Choosing N-representability conditions beyond P, Q and G: 5 electrons in 6 orbitals of the radical cation of 1,4-cyclohexadiene with its C6–H14 bond stretched to 2.90 Å

C₆H₈⁺, the radical cation of 1,4-cyclohexadiene (SMILES C1=CCC=CC1, with its heavy atoms numbered from the left), with its C6–H14 bond stretched from 1.10 to 2.90 Å. Bond lengths in Å: C1–C2, C4–C5 1.35; C5–C6, C1–C6 1.47. We keep 5 electrons in 6 localized ROHF/6-31G orbitals of the doublet, and freeze the other 38. Filled in the mean field: 1 = π(C4–C5–C6), 2 = π(C2–C1–C6). Half filled: 3 = s(H14). Empty: 4 = π*(C1–C2), 5 = π*(C4–C5), 6 = π*(C1–C6–C5).

H = Σ h_pq E_pq + ½ Σ (pq|rs)(E_pq E_rs − δ_qr E_ps), where E_pq = a_p†a_q + b_p†b_q, and a and b annihilate up and down electrons. Our bounds are for this finite model, defined by these rounded integrals, with h_pq = h_qp, (pq|rs) = (qp|rs) = (rs|pq) and all others zero. Repulsion integrals under 12 were replaced by their mean field. All energies are in millihartree.
h11 = −1598, h22 = −1598, h33 = −1183, h44 = −1214, h55 = −1214, h66 = −1356, h12 = −56, h13 = −12, h14 = 3, h15 = 43, h16 = 21, h23 = −12, h24 = −43, h25 = −3, h26 = 21, h34 = −5, h35 = 5, h36 = 50, h45 = −22, h46 = 62, h56 = −62
(11|11) = 416, (11|22) = 221, (11|33) = 140, (11|44) = 205, (11|55) = 418, (11|66) = 319, (22|22) = 416, (22|33) = 140, (22|44) = 418, (22|55) = 205, (22|66) = 319, (33|33) = 621, (33|44) = 125, (33|55) = 125, (33|66) = 185, (44|44) = 497, (44|55) = 203, (44|66) = 265, (55|55) = 497, (55|66) = 265, (66|66) = 500
(12|12) = 12, (15|15) = 111, (16|16) = 59, (24|24) = 111, (26|26) = 59, (46|46) = 19, (56|56) = 19
(11|14) = −26, (11|15) = −28, (11|16) = 49, (11|25) = −19, (11|26) = −34, (11|36) = −13, (11|46) = −13, (11|56) = −32, (22|14) = 19, (22|16) = −34, (22|24) = 28, (22|25) = 26, (22|26) = 49, (22|36) = −13, (22|46) = 32, (22|56) = 13, (33|12) = 12, (33|13) = 12, (33|15) = −15, (33|16) = −18, (33|23) = 12, (33|24) = 15, (33|26) = −18, (33|36) = 41, (44|12) = −15, (44|14) = 31, (44|16) = −20, (44|23) = −14, (44|24) = −42, (44|25) = 27, (44|26) = 68, (44|46) = 18, (44|56) = 15, (55|12) = −15, (55|13) = −14, (55|14) = −27, (55|15) = 42, (55|16) = 68, (55|25) = −31, (55|26) = −20, (55|46) = −15, (55|56) = −18, (66|12) = 41, (66|15) = −54, (66|16) = −71, (66|24) = 54, (66|26) = −71, (66|36) = −15, (66|45) = 15
(12|15) = −16, (12|16) = −17, (12|24) = 16, (12|26) = −17, (14|24) = −13, (15|25) = −13, (15|45) = −17, (15|56) = 37, (16|26) = 20, (16|56) = −18, (24|45) = 17, (24|46) = 37, (26|46) = 18

How cheaply can we bound the energy E of the lowest doublet to within 0.5? The variational 2-RDM (two-electron reduced density matrix) lower bound, or bootstrap, is a semidefinite program. Its unknowns are the one- and two-body moments (expectation values), and it minimizes ⟨H⟩ under conditions that the true state meets. The moments that it finds, the minimizer, need not be those of any state. They can be taken real, and averaged over spin rotations. For an open shell, averaging over rotations makes the program smaller but the bound weaker. We start with the sum rules ⟨N⟩ = 5, ⟨E_pq N⟩ = 5⟨E_pq⟩ and ⟨S²⟩ = ¾, and with ⟨O†O⟩ ≥ 0 for every O that removes two electrons (the P condition), adds two (Q) or moves one (G). At each step we try further conditions, going on to larger ones, up to a limit, if none gains much. We shortlist them by their results, and from that list keep the cheapest that meets the target, or else the cheapest that gains at least three quarters as much as the best.

For orbital 1, say, α1 = a1†a1, β1 = b1†b1, α1′ = 1 − α1, n1 = E11, m1 = 2 − n1, S1 is its spin, and z1, s1 and d1 project on zero, single and double occupation. A configuration lists the number of electrons in each orbital. The upper bound comes from a trial state, here the lowest doublet eigenvector, at −5365.69. Its main configurations, with their weights rounded down, are 221000 94.3%, 201200 2.0%, 021020 2.0%, 201002 0.37%, 021002 0.37%, 111002 0.17%. Numbers are computed in floating point unless they are called proved. Proved bounds are rounded outwards. Unproved energies and gains can be off by 1 in their last digit, as we round them so that they add up. Working uses the printed numbers, an expectation value given without working uses the unrounded moments, and a 0 may be a small number rounded.

Step 1. P, Q and G give −5371.30, which leaves a gap of 5.61. We show a few of the moments, rounded, in units of 10⁻⁴. We mostly pick ones that differ a lot from the trial state's, or that a test below depends on.
moment | meaning | trial state | minimizer
d6 | π*(C1–C6–C5) doubly occupied | 95 | 176
m1m2 | holes in π(C4–C5–C6) times holes in π(C2–C1–C6) | 73 | 583
m1n5 | holes in π(C4–C5–C6) times electrons in π*(C4–C5) | 886 | 1054
m1n6 | holes in π(C4–C5–C6) times electrons in π*(C1–C6–C5) | 216 | 633
S3·S6 | spin correlation of s(H14) and π*(C1–C6–C5) | 0 | −216
E61² | a pair from π(C4–C5–C6) to π*(C1–C6–C5) | −1222 | −1672
E62² | a pair from π(C2–C1–C6) to π*(C1–C6–C5) | −1222 | −1672
Against the trial state, the minimizer changes the terms of H that move no electrons by +14.2. Among the others, it saves most on moving a pair from π(C4–C5–C6) to π*(C1–C6–C5) (−2.7), then a pair from π(C2–C1–C6) to π*(C1–C6–C5) (−2.7), then an electron from π(C4–C5–C6) to π*(C1–C6–C5) (−2.2).

To find the numbered tests, we scan thousands of simple inequalities at the minimizer, and pick a few that it breaks, favouring short ones with a large estimated gain.

(1) X = α3 + α6 − β6 takes integer values, so X(X − 1) ≥ 0.
⟨½X(X − 1)⟩ = ⟨β6 + α3α6 − α3β6 − α6β6⟩ = 194 + 12 − 156 − 176 = −126, which is impossible. The trial state gives 9.4.

Erdahl's T1 condition is ⟨O†O + OO†⟩ ≥ 0 for any sum O of products of three annihilators. The three-body terms cancel.
(2) This tests the amplitude for moving a pair from π(C4–C5–C6) to π*(C1–C6–C5) with the T1 operators u = a1b1a5, v = a1a5b6 and w = a5a6b6, writing (u,v) for ⟨u†v + vu†⟩.
(u,u) = ⟨α1β1α5 + α1′β1′α5′⟩ = ⟨α5 + α1′β1′ − α1′α5 − β1′α5⟩ = 280 + 320 − 266 − 261 = 73
(v,v) = ⟨α1α5β6 + α1′α5′β6′⟩ = ⟨α1′ − α1′α5 − α1′β6 + α5β6⟩ = 376 − 266 − 157 + 74 = 27
(w,w) = ⟨α5α6β6 + α5′α6′β6′⟩ = ⟨1 − α5 − α6 − β6 + α5α6 + α5β6 + α6β6⟩ = 10000 − 280 − 194 − 194 + 70 + 74 + 176 = 9652
(u,v) = ⟨b6†b1α1′ − b6†b1α5⟩ = 34 − (−23) = 57
(u,w) = ⟨a6†b6†b1a1⟩ = −836
(v,w) = ⟨a6†a1 − a6†a1α5 − a6†a1β6⟩ = −117 − (−17) − 18 = −118
For O = 13u − 11v + w, (O,O) = 169(73) + 121(27) + 9652 − 286(57) + 26(−836) − 22(−118) = −10186, which is impossible. The trial state gives 2788. Mixing in 10186/12974 ≈ 79% of the trial state would repair it, so alone it can close at most that much of the gap.

T2 is like T1, but for products of a creator followed by two annihilators. Braces limit O to some orbitals. Three sets in braces give the orbitals for each of O's three factors. Doublet or quartet limits O to that spin. We can ask that a few orbitals have a positive reduced density matrix, with only the electron numbers and spins that the other orbitals can complete. Its higher moments are new unknowns, shared with any other condition on those orbitals.
A condition's cost is its number of Lagrange multipliers: one for an equation or inequality, and r(r + 1)/2 for each spin block with r rows, which makes 2034 for P, Q and G. Its least eigenvalue is that of its matrix at the current minimizer, in the moments' units, with a row for each distinct product of operators. Its gain is the rise in the bound when we add it and solve again. A density matrix has a row for each allowed state. Higher moments are chosen to make the least eigenvalue as large as possible, even where kept conditions share them.
To search for good orbitals for a type of condition, we estimate the gains of many choices, solve with up to three of the most promising, and list the best. Other candidates may just take the orbitals of a numbered test. In all we solve with 18 conditions, and list 8.
condition | cost | least eigenvalue | gain
(2) alone | 1 | – | 0.47
(1) for every choice of orbitals | 30 | – | 0.15
T1 on {1,5,6} | 37 | −54 | 0.84
T2 on {1,2,4,5,6}†{1}{2} | 70 | −34 | 0.10
density matrix of {1,2,6} | 104 | −7.2 | 1.69
(2) for every choice of orbitals | 120 | – | 0.96
doublet T1 on {2,6}{1,2,4}{1,4,6} | 171 | −72 | 1.45
T1 on {4,6}{1,2,4}{1,2,6} | 181 | −68 | 1.44
We keep the density matrix of {1,2,6}, and the gap falls to 3.92.

Step 2.
moment | meaning | trial state | minimizer
d6 | π*(C1–C6–C5) doubly occupied | 95 | 153
n6 | electrons in π*(C1–C6–C5) | 210 | 371
S1·S3 | spin correlation of π(C4–C5–C6) and s(H14) | −1 | 54
S3·S6 | spin correlation of s(H14) and π*(C1–C6–C5) | 0 | −202
E63 | an electron from s(H14) to π*(C1–C6–C5) | −45 | −85

(3) X = β3 + α5 + β6 − β5 − α6 takes integer values, so X(X − 1) ≥ 0.
⟨½X(X − 1)⟩ = ⟨β5 + α6 + β3α5 − β3β5 − β3α6 + β3β6 − α5β5 − α5α6 + β5α6 + α5β6 − β5β6 − α6β6⟩ = 282 + 186 + 136 − 152 − 144 + 10 − 254 − 34 + 38 + 38 − 34 − 153 = −81, which is impossible. The trial state gives 25.5.

(4) Let T = S3 + S6, the spin of s(H14) and π*(C1–C6–C5), and R = S − T. They must couple to spin ½, so T·S = ½(S² + T² − R²) is 0 if T² = 0, and otherwise has these ranges: T² = ¾, −¼ to ¾; T² = 2, −½ to 1. So T² − T·S ≥ 0.
⟨T·R⟩ = ⟨S1·S3 + S2·S3 + S3·S4 + S3·S5 + S1·S6 + S2·S6 + S4·S6 + S5·S6⟩ = 54 + 54 + 24 + 24 + (−8) + (−8) + (−5) + (−5) = 130
With T·S = T² + T·R, ⟨T² − T·S⟩ = ⟨−T·R⟩ = −130, which is impossible. The trial state gives 13.7.

(5) The spin of π*(C1–C6–C5) can't pair fully with π(C2–C1–C6), s(H14) and π*(C4–C5) at once. They have spin j ≤ 3/2, and its product with a spin ½ is at least −(j + 1)/2. So S6·(S2 + S3 + S5) ≥ −(5/4) s6.
⟨(5/4) s6 + S2·S6 + S3·S6 + S5·S6⟩ = (5/4)(64) + (−8) + (−202) + (−5) = −135, which is impossible. The trial state gives 16.7.

A triangle inequality says that the probabilities of an occupation pattern on three spin orbitals and of its opposite have a nonnegative sum.
We solve with 20 conditions, and list 12.
condition | cost | least eigenvalue | gain
(4) alone | 1 | – | 0.09
(5) alone | 1 | – | 0.10
T2 on {6}†{3}{6} | 4 | −102 | 0.12
(4) for every choice of orbitals | 15 | – | 0.09
T1 on {2,4,6} | 37 | −33 | 0.35
density matrix of {1,3,6} | 104 | −6.5 | 0.41
density matrix of {3,5,6} | 104 | −6.7 | 0.36
(3) for every choice of orbitals | 120 | – | 0.07
T1 on {2,4}{4,6}{2,5,6} | 130 | −48 | 0.70
doublet T1 on {2,6}{1,2,4}{1,4,6} | 171 | −41 | 0.68
doublet T1 on {2,6}{4,6}{1,2,5,6} | 210 | −50 | 0.89
all triangle inequalities | 440 | −102 | 0.14
We keep T1 on {2,4}{4,6}{2,5,6}, and the gap falls to 3.22.

Step 3.
moment | meaning | trial state | minimizer
d6 | π*(C1–C6–C5) doubly occupied | 95 | 135
S1·S3 | spin correlation of π(C4–C5–C6) and s(H14) | −1 | 71
S3·S6 | spin correlation of s(H14) and π*(C1–C6–C5) | 0 | −193
E61 | an electron from π(C4–C5–C6) to π*(C1–C6–C5) | −135 | −176
E63 | an electron from s(H14) to π*(C1–C6–C5) | −45 | −91

(6) Let T = S3 + S4 + S6, the spin of s(H14), π*(C1–C2) and π*(C1–C6–C5), and X = s3 − s4 − s6. If just 3 is singly occupied, X = 1 and a spin is left over, so T² ≥ ¾. Otherwise X ≤ 0. So T² ≥ ¾X.
⟨T² − ¾X⟩ = ⟨(3/2) s4 + (3/2) s6 + 2 S3·S4 + 2 S3·S6 + 2 S4·S6⟩ = (3/2)(46) + (3/2)(57) + 2(14) + 2(−193) + 2(−14) = −231.5, which is impossible. The trial state gives 45. So alone it can close at most 231.5/276.5 ≈ 84% of the gap.

We solve with 16 conditions, and list 8.
condition | cost | least eigenvalue | gain
(6) alone | 1 | – | 0.05
density matrix of {3,6} | 15 | −25 | 0.13
(6) for every choice of orbitals | 60 | – | 0.05
doublet T1 on {1,6}{5,6}{1,2,4,6} | 210 | −51 | 0.88
T1 on {5}{1,2,4,6}{1,4,5,6} | 211 | −53 | 0.88
T2 on {1,3,6}†{6}{1,2,3} | 216 | −101 | 0.20
T1 on {1,4,5,6} | 220 | −51 | 0.87
all triangle inequalities | 440 | −100 | 0.13
We keep doublet T1 on {1,6}{5,6}{1,2,4,6}, and the gap falls to 2.34.

Step 4.
moment | meaning | trial state | minimizer
d6 | π*(C1–C6–C5) doubly occupied | 95 | 120
S1·S3 | spin correlation of π(C4–C5–C6) and s(H14) | −1 | 62
S3·S6 | spin correlation of s(H14) and π*(C1–C6–C5) | 0 | −182
E63 | an electron from s(H14) to π*(C1–C6–C5) | −45 | −106
E62² | a pair from π(C2–C1–C6) to π*(C1–C6–C5) | −1222 | −1404
Against the trial state, the minimizer changes the terms of H that move no electrons by +7.72. Among the others, it saves most on moving an electron from s(H14) to π*(C1–C6–C5) (−1.38), then a pair from π(C2–C1–C6) to π*(C1–C6–C5) (−1.07), then a pair from π(C4–C5–C6) to π*(C4–C5) (−0.88).

(7) X = β3 + α4 + β6 − β4 − α6 takes integer values, so X(X − 1) ≥ 0.
⟨½X(X − 1)⟩ = ⟨β4 + α6 + β3α4 − β3β4 − β3α6 + β3β6 − α4β4 − α4α6 + β4α6 + α4β6 − β4β6 − α6β6⟩ = 259 + 142 + 123 − 145 − 125 + 4 − 240 − 19 + 24 + 24 − 19 − 120 = −92, which is impossible. The trial state gives 25.5. So alone it can close at most 92/117.5 ≈ 78% of the gap.

(8) Let T = S3 + S5 + S6, the spin of s(H14), π*(C4–C5) and π*(C1–C6–C5), and X = s3 − s5 − s6. If just 3 is singly occupied, X = 1 and a spin is left over, so T² ≥ ¾. Otherwise X ≤ 0. So T² ≥ ¾X.
⟨T² − ¾X⟩ = ⟨(3/2) s5 + (3/2) s6 + 2 S3·S5 + 2 S3·S6 + 2 S5·S6⟩ = (3/2)(41) + (3/2)(45) + 2(29) + 2(−182) + 2(−8) = −193, which is impossible. The trial state gives 45. So alone it can close at most 193/238 ≈ 81% of the gap.

T2′ extends T2 by letting each of its two squares add its own single annihilators, on any of the same orbitals, to O.
We solve with 25 conditions, and list 12.
condition | cost | least eigenvalue | gain
(7) alone | 1 | – | 0.06
(8) alone | 1 | – | 0.04
T2 on {6}†{3}{6} | 4 | −99 | 0.11
T2′ on {6}†{3}{6} | 22 | −99 | 0.11
doublet T1 on {3}{3,5}{1,2,3,6} | 55 | −60 | 0.07
(8) for every choice of orbitals | 60 | – | 0.05
density matrix of {2,3,6} | 104 | −6.2 | 0.26
T1 on {5}{1,2,4,6}{1,4,5,6} | 211 | −13 | 0.07
T1 on {1,2,4,6} | 220 | −22 | 0.14
T1 on {5,6}{1,2,4,5}{1,2,4,6} | 573 | −36 | 0.46
T2′ on {3,5,6} | 606 | −102 | 0.16
T1 on {1,2,4,5,6} | 875 | −37 | 0.72
The last addition has cut the gain of T1 on {5}{1,2,4,6}{1,4,5,6} from 0.88 to 0.07. We keep T1 on {1,2,4,5,6}, and the gap falls to 1.62.

Step 5.
moment | meaning | trial state | minimizer
z2 | π(C2–C1–C6) empty | 257 | 286
S1·S3 | spin correlation of π(C4–C5–C6) and s(H14) | −1 | 48
S2·S3 | spin correlation of π(C2–C1–C6) and s(H14) | −1 | 48
S3·S6 | spin correlation of s(H14) and π*(C1–C6–C5) | 0 | −150
E63 | an electron from s(H14) to π*(C1–C6–C5) | −45 | −83

(9) X = β2′ + β3 + β6 − α2′ − α6 takes integer values, so X(X − 1) ≥ 0.
⟨½X(X − 1)⟩ = ⟨α2′ + α6 − α2′β2′ − α2′β3 + β2′β3 + α2′α6 − β2′α6 − α2′β6 + β2′β6 − β3α6 + β3β6 − α6β6⟩ = 317 + 129 − 286 − 178 + 147 + 75 − 72 − 72 + 75 − 108 + 8 − 110 = −75, which is impossible. The trial state gives 37.

(10) The spin of s(H14) can couple to π(C2–C1–C6) only while that holds one electron, and S2·S3 is −¾ in a singlet and ¼ in a triplet. So S2·S3 ≤ ¼ s2.
⟨¼ s2 − S2·S3⟩ = ¼(61) − 48 ≈ −33, which is impossible. The trial state gives 13.2.

We solve with 14 conditions, and list 9.
condition | cost | least eigenvalue | gain
density matrix of {2,3} | 15 | −17 | 0.00
density matrix of {2,3,6} | 104 | −5.1 | 0.29
(9) for every choice of orbitals | 120 | – | 0.06
T1 on {5,6}{1,2,4,5}{1,2,4,6} | 573 | 0.07 | 0.00
density matrix of {1,2,3,6} | 846 | −2.6 | 0.67
T1 on {1,2,3,4,6} | 875 | −64 | 0.16
doublet T1 on {2,3}{1,3,4,5,6}{2,3,4,5,6} | 1176 | −65 | 0.26
T1 on {2,3}{1,3,4,5,6}{2,3,4,5,6} | 1312 | −65 | 0.26
T2 on {1,2,3,6}†{4,6}{1,2,3} | 1476 | −82 | 0.18
We keep the density matrix of {1,2,3,6}, and the gap falls to 0.95.

Step 6.
moment | meaning | trial state | minimizer
m1m2 | holes in π(C4–C5–C6) times holes in π(C2–C1–C6) | 73 | 129
m1n4 | holes in π(C4–C5–C6) times electrons in π*(C1–C2) | 52 | 101
S3·S6 | spin correlation of s(H14) and π*(C1–C6–C5) | 0 | −14
E63 | an electron from s(H14) to π*(C1–C6–C5) | −45 | −77
E51² | a pair from π(C4–C5–C6) to π*(C4–C5) | −2849 | −2883

We solve with 20 conditions, and list 11.
condition | cost | least eigenvalue | gain
density matrix of {2,3,6} | 104 | 0.05 | 0.00
T1 on {3}{4,5,6}{1,2,3,4,5} | 321 | −18 | 0.05
all triangle inequalities | 440 | 4.9 | 0.00
density matrix of {1,2,5,6} | 846 | −0.24 | 0.21
T1 on {2,3,4,5,6} | 875 | −11 | 0.03
doublet T1 on {3,4,5}{4,5,6}{1,2,3,4,5} | 1035 | −20 | 0.07
T2 on {3,4,5,6}†{1,6}{2,4,5} | 1476 | −8.1 | 0.10
density matrices of {1,2,4,6} and {1,2,5,6} | 1692 | −0.26 | 0.37
doublet T1 | 2485 | −23 | 0.17
all of T1 | 2695 | −23 | 0.17
quartet T2 on {1,2,4,5,6}†{1,3,4,5,6}{2,3,4,5,6} | 2850 | −19 | 0.28
We keep the density matrices of {1,2,4,6} and {1,2,5,6}, and the gap falls to 0.58.

Step 7.
moment | meaning | trial state | minimizer
S3·S4 | spin correlation of s(H14) and π*(C1–C2) | 1 | 10
S3·S5 | spin correlation of s(H14) and π*(C4–C5) | 1 | 10
S3·S6 | spin correlation of s(H14) and π*(C1–C6–C5) | 0 | −9
E42² | a pair from π(C2–C1–C6) to π*(C1–C2) | −2849 | −2877
E51² | a pair from π(C4–C5–C6) to π*(C4–C5) | −2849 | −2877
Against the trial state, the minimizer changes the terms of H that move no electrons by +1.93. Among the others, it saves most on moving a pair from π(C4–C5–C6) to π*(C4–C5) (−0.32), then a pair from π(C2–C1–C6) to π*(C1–C2) (−0.32), then an electron from s(H14) to π*(C1–C6–C5) (−0.30).

We solve with 7 conditions, and list 5.
condition | cost | least eigenvalue | gain
doublet T1 on {3}{3,6}{1,2,3,4,5} | 91 | −7.7 | 0.04
all triangle inequalities | 440 | 3.8 | 0.00
density matrix of {1,4,5,6} | 846 | −0.08 | 0.12
all of T1 | 2695 | −15 | 0.19
quartet T2 on {1,2,4,5,6}†{1,3,4,5,6}{2,3,4,5,6} | 2850 | −13 | 0.15
We keep the density matrix of {1,4,5,6}, and the gap falls to 0.46.

These seven additions cost 4703, and meet the target. Leaving out each addition in turn would lose 0.00, 0.00, 0.00, 0.02, 0.42, 0.30 and 0.12. So T1 on {1,2,4,5,6}, the costliest that the target can spare, could now be dropped, which would save 875 and leave a gap of 0.48. For comparison, P, Q and G would leave 1.31 with all of T1 at a cost of 2695, or 0.11 with all of T2′ at a cost of 30201.

For the member of the multiplet with Sz = S, which S₊ annihilates, instead of the average over rotations, P, Q and G alone would cost 5772 and leave an energy gap of 4.31.

For the conditions that we kept, the Lagrange multipliers write H as a constant plus terms with nonnegative expectation values (a sum-of-squares certificate, too long to print). Rounding them and the trial state, checking in exact arithmetic and rounding the result outwards proves −5366.15 ≤ E ≤ −5365.68.
Evaluating the certificate in the trial state shows where the remaining gap is, rounded so as to add up: 0.12 in P, 0.13 in G, 0.02 in T1 on {1,2,4,5,6}, 0.13 in the density matrix of {1,2,3,6}, 0.04 in the density matrices of {1,2,4,6} and {1,2,5,6} and 0.02 in the density matrix of {1,4,5,6}. The other conditions have under 0.01 each.